Josephson array at offset charge 1/3 on the nbo net: moment bootstrap

On the infinite nbo net (the face and edge centres of a cubic lattice, with square-planar bonds), each site has a phase θ and an integer charge n = −i∂/∂θ. A site has 4 neighbours. With ν = n − 1/3 and θ_ij = θ_i − θ_j,
H = ½ Σ ν_i² − 0.1 Σ_⟨ij⟩ cos θ_ij.
Bound the ground-state energy per site, e.

Bounds and proved ranges are rounded outwards (lower ends down, upper ends up). Gaps come from the rounded bounds.

A first lower bound is an uncertainty relation. Let C + iS = 0.1 Σ_j exp i(θ − θ_j) around a site, so that C² + S² ≤ 0.16. For A = ν − i(3/4)S, A†A ≥ 0 reads ν² ≥ ¾C − (9/16)S². A site's energy is at least ½ν² − ½C ≥ (9/32)C² − (1/8)C − 0.045, so e ≥ −53/900. Using instead ν² ≥ 1/9 and C ≤ 0.4 gives −13/90.

Trial states give the upper bounds 0.04806 from a mean-field product with ⟨n⟩ = 0.15 and |⟨exp iθ⟩| = 0.46; 0.04581 from a product of clusters of 4 sites.

The bootstrap works with the moments of a large periodic lattice's ground state, which stays a ground state when averaged over the space group, complex conjugation and the global phase. Let 1 be a neighbour of site 0, with a prime for another such neighbour, and average over the choices. Products are Weyl-ordered. Then
e = ½⟨ν²⟩ − 0.2⟨cos(θ₀ − θ₁)⟩.
Minimizing this under constraints that the ground state obeys gives a lower bound. For any operators O, the matrix ⟨O†O′⟩ is positive (positivity), and ⟨[H, O]⟩ = 0 (stationarity). As no O can lower the energy, the matrix G(O, O′) = ½⟨O†[H, O′] + O′†[H, O]⟩ is positive too (stability). For example,
⟨[H, ν₀ exp i(θ₀ − θ₁)]⟩ = −0.05 − 0.15⟨cos(θ₁ − θ₁′)⟩ − ⟨ν₀ν₁ cos(θ₀ − θ₁)⟩ + ⟨ν₀² cos(θ₀ − θ₁)⟩ + 0.05⟨cos(2θ₀ − 2θ₁)⟩ + 0.15⟨cos(2θ₀ − θ₁ − θ₁′)⟩ = 0
G(exp(iθ), exp(iθ)) = 1/2 + ⟨ν⟩
G(exp(−iθ), exp(−iθ)) = 1/2 − ⟨ν⟩
G(exp i(θ₀ − θ₁), exp i(θ₀ − θ₁)) = 1

The first rung is positivity for the operators 1, ν₀, and ν_j and exp ±iθ_0j for the 4 neighbours j of site 0. Later rungs add stationarity and stability, which grow with the moments in use, and these groups of operators (not counting any that the first rung has):
phases (17 operators): exp iθ within two steps
far (36 operators): ν and exp iθ_ij on bonds with an end within one step
two-step (36 operators): exp iθ_ik for two-step paths ijk that contain site 0
doubles (44 operators): exp 2iθ_ij on bonds at site 0, and exp ±i(θ_ji + θ_jk) for paths ijk that contain site 0
kicks (52 operators): exp iθ_i times 1, ν_i, ν_j or exp iθ_ij, and adjoints, on the same bonds
currents (16 operators): ν_i exp ±iθ_ij there
integers: ⟨O†N(N − 1)O′⟩ is positive for phase factors O, as N = n₀ or n₀ + n_j is a whole number
Each dual certificate is checked in interval arithmetic. Its residual is controlled by a priori bounds from ⟨ν²⟩ ≤ 0.52, which holds because e is at most the energy of n = 0.

Each row keeps the earlier constraints. Where there was a choice, the first column shows the gap that each candidate would leave, and the best was taken. Gaps to 0.04581 are relative to the best trial state's gain over the state n = 0, which is 1/18 − 0.04581 ≈ 0.00975.
gap if added | added | moments | largest matrix | e ≥ | gap | seconds (other candidates excluded)
– | first rung | 14 | 14 | −0.04228 | 903% | 0.02
phases 903%, far 866%, two-step 770%, doubles 745%, kicks 652%, currents 654%, integers 565%, stationarity 903%, stability 903% | integers | 61 | 14 | −0.00932 | 565% | 0.03
phases 541%, far 527%, two-step 437%, doubles 442%, kicks 229%, currents 225%, stationarity 473%, stability 565% | currents | 67 | 30 | 0.02385 | 225% | 0.04
phases 212%, far 203%, two-step 171%, doubles 208%, kicks 212%, stationarity 212%, stability 225% | two-step | 231 | 66 | 0.02912 | 171% | 0.2
phases 171%, far 163%, doubles 163%, kicks 171%, stationarity 167%, stability 171% | far | 335 | 102 | 0.02993 | 163% | 0.4
phases 163%, doubles 155%, kicks 163%, stationarity 155%, stability 163% | doubles | 519 | 146 | 0.03072 | 155% | 0.9
phases 155%, kicks 155%, stationarity 135%, stability 155% | stationarity | 519 | 146 | 0.03269 | 135% | 0.9
phases 135%, kicks 135%, stability 135% | phases | 519 | 146 | 0.03269 | 135% | 0.9
kicks 135%, stability 135% | kicks | 519 | 146 | 0.03269 | 135% | 0.9
– | stability | 569 | 146 | 0.03269 | 135% | 1
The last rung has 36 stationarity equations. Its gap is 597% without integers, 186% without currents, 156% without two-step, 155% without stationarity, 149% without doubles, 146% without far and still 135% without any one of phases, kicks or stability.

Some optimal moments of the first and last rungs follow. They are uncertified, and quantities at an optimum use their unrounded values. Extremizing a moment on the last rung, with the energy held below the best trial state's, proves a range for it. A dash marks a first-rung moment that isn't in e.
moment | first rung | last rung | proved range
⟨ν⟩ | – | −0.17 | −0.34 to 0.06
⟨ν²⟩ | 0.06 | 0.19 | 0.12 to 0.27
⟨cos(θ₀ − θ₁)⟩ | 0.37 | 0.31 | 0.08 to 0.45
⟨ν₀ν₁⟩ | – | 0.01 | −0.12 to 0.11
⟨cos(2θ₀ − 2θ₁)⟩ | – | 0.01 | −0.06 to 0.08
The bounds leave open whether the mean charge ⟨n⟩ = ⟨ν⟩ + 1/3 is exactly 0. In all, 0.03269 ≤ e ≤ 0.04581.

With integers, currents, two-step, far and doubles added, at other Josephson couplings:
factor | e ≥ | trial state's e | ⟨ν⟩
1/4 | 0.054916 | 0.054933 | −0.33337 to −0.33287
1/2 | 0.05268 | 0.05308 | −0.334 to −0.312
2 | −0.056 | −0.025 | −0.31 to 0.23
4 | −0.280 | −0.230 | −0.32 to 0.32